Magnetization steps of spins 3/2 on a 10-site fragment of the triangular lattice

All 10 sites have spin s = 3/2. H = Σ J Sᵢ·Sⱼ over 15 bonds:
J = 1 on 1–2, 1–3, 2–3, 2–5, 2–6, 3–6, 3–7, 4–5, 4–9, 5–6, 5–9, 6–7, 7–8, 7–10, 8–10
Bound the lowest energy E(S) of each total spin. With M the total Sᶻ, which M are provably the ground state's in H − hM?

Bounds on E(S) are rounded outwards (lower ones down, upper ones up), and the largest ε is rounded up. Gaps, steps and percentages come from the printed numbers.

The polarized state has E(15) = 15×2.25 = 33.75. A magnon Σ uᵢS⁻ᵢ lowers this by ε if εuᵢ = Σⱼ J sⱼ(uᵢ − uⱼ). Here Σⱼ J sⱼ is 3 on {1,4,8,9,10} and 6 on {2,3,5,6,7}, which leads to ε(ε − 9/2)²(ε − 15/2)(ε³ − 15ε² + (117/2)ε − 243/8)(ε³ − (27/2)ε² + (189/4)ε − 81/2) = 0. The largest ε is the top root of ε³ − 15ε² + (117/2)ε − 243/8, just under 8.6273. With each spin split into 2s spins 1/2, magnons are bosons whose hard cores and SᶻSᶻ repulsion (J > 0) only raise the energy, so E(15 − k) ≥ 33.75 − 8.6273k, and ε is the saturation field.

For S = 8, split H − 4M into solvable pieces, whose minima add up to a lower bound. S(A) sums the spins on the sites A. M′ is a piece's own M:
  0.5 S(1,2,3)² − 2.5M′ is least at spin 3/2: 0.5×3.75 − 2.5×(3/2) = −1.875
  0.5 S(2,5,6)² − 1.5M′ is least at spin 1/2: 0.5×0.75 − 1.5×(1/2) = −0.375; likewise S(3,6,7)²
  0.5 S(4,5,9)² − 2.5M′ is least at spin 3/2: 0.5×3.75 − 2.5×(3/2) = −1.875; likewise S(7,8,10)²
The pieces' fields total 2.5 on 1, 4, 8, 9, 10; 2.5 + 1.5 = 4 on 2, 3, 5, 7; 2×1.5 = 3 on 6. The field missing on single spins costs at most 5×1.5×(3/2) + 1×(3/2) = 12.75. Subtract the squares' s(s+1) terms, 28.125. The sum is −1.875 − 2×0.375 − 2×1.875 − 12.75 − 28.125 = −47.25, so at M = S, E(S) ≥ −47.25 + 4S.

A moment bound minimizes ⟨H⟩ requiring only ⟨O†O⟩ ≥ 0 for spin polynomials O of a given degree (at degree 3, scalars and vectors on connected sites), and that S² acts as S(S+1) in the moments used. From degree 2 it also uses two facts about a sector's lowest state: ⟨[H, Sᵢ·Sⱼ×Sₖ]⟩ = 0, and ⟨[O, [H, O]]⟩ ≥ 0 for O = Σ c Sᵢ·Sⱼ. At S = 8 the sizes are 17 (<0.1 s), 290 (0.2 s) and 1087 (1 s) moments. Certified bounds on E(S), with the pieces retuned for each S:
S | multiplets | magnons ≥ | pieces ≥ | degree 1 ≥ | degree 2 ≥ | degree 3 ≥ | trial ≤
14 | 9 | 25.122 | 24.750 | 11.231 | 24.958 | 25.122 | 25.123
13 | 45 | 16.495 | 15.750 | 4.054 | 16.950 | 17.168 | 17.195
12 | 165 | 7.868 | 7.750 | −2.447 | 9.679 | 9.936 | 10.018
11 | 485 | −0.760 | 0.750 | −8.229 | 3.106 | 3.387 | 3.471
10 | 1197 | −9.387 | −5.250 | −13.201 | −2.796 | −2.501 | −2.376
9 | 2553 | −18.014 | −11.250 | −17.243 | −8.018 | −7.712 | −7.632
8 | 4785 | −26.642 | −15.250 | −20.280 | −12.333 | −12.053 | −12.002
7 | 7965 | −35.269 | −19.250 | −22.493 | −15.576 | −15.318 | −15.247
6 | 11,845 | −43.896 | −21.750 | −24.332 | −17.976 | −17.656 | −17.506
5 | 15,753 | −52.523 | −23.250 | −25.813 | −19.909 | −19.555 | −19.280
4 | 18,657 | −61.151 | −24.750 | −26.935 | −21.461 | −21.094 | −20.951
3 | 19,425 | −69.778 | −26.250 | −27.691 | −22.640 | −22.266 | −22.045
2 | 17,225 | −78.405 | −26.250 | −28.076 | −23.444 | −23.062 | −22.696
1 | 11,925 | −87.033 | −26.250 | −28.080 | −23.858 | −23.469 | −23.209
0 | 4269 | −95.660 | −26.250 | −27.501 | −23.813 | −23.432 | −23.258

Relative to the spectrum's width, about 33.75 + 23.258 = 57.008, the worst gaps to the trial energies are 127% for magnons (at S = 0), 7.4% for pieces (at S = 6), 24% for degree 1 (at S = 14), 1.3% for degree 2 (at S = 2) and 0.64% for degree 3 (at S = 2).

M = S is lowest wherever its trial energy − hS is below the lower bound − hS′ of every other spin S′. That proves these steps below saturation:
  M = 4 between h = −20.951 + 22.266 = 1.315 and −19.555 + 20.951 = 1.396
  M = 6 between h = −17.506 + 19.555 = 2.049 and −15.318 + 17.506 = 2.188
  M = 7 between h = −15.247 + 17.656 = 2.409 and −12.053 + 15.247 = 3.194
  M = 8 between h = −12.002 + 15.318 = 3.316 and −7.712 + 12.002 = 4.29
  M = 9 between h = −7.632 + 12.053 = 4.421 and −2.501 + 7.632 = 5.131
  M = 10 between h = −2.376 + 7.712 = 5.336 and 3.387 + 2.376 = 5.763
  M = 11 between h = 3.471 + 2.501 = 5.972 and 9.936 − 3.471 = 6.465
  M = 12 between h = 10.018 − 3.387 = 6.631 and 17.168 − 10.018 = 7.15
  M = 13 between h = 17.195 − 9.936 = 7.259 and 25.122 − 17.195 = 7.927
  M = 14 between h = 25.123 − 17.168 = 7.955 and 33.75 − 25.123 = 8.627
The widest of these, at 8/15 of the full M, spans 11% of the saturation field. The table leaves M = 0, 1, 2, 3 and 5 undecided.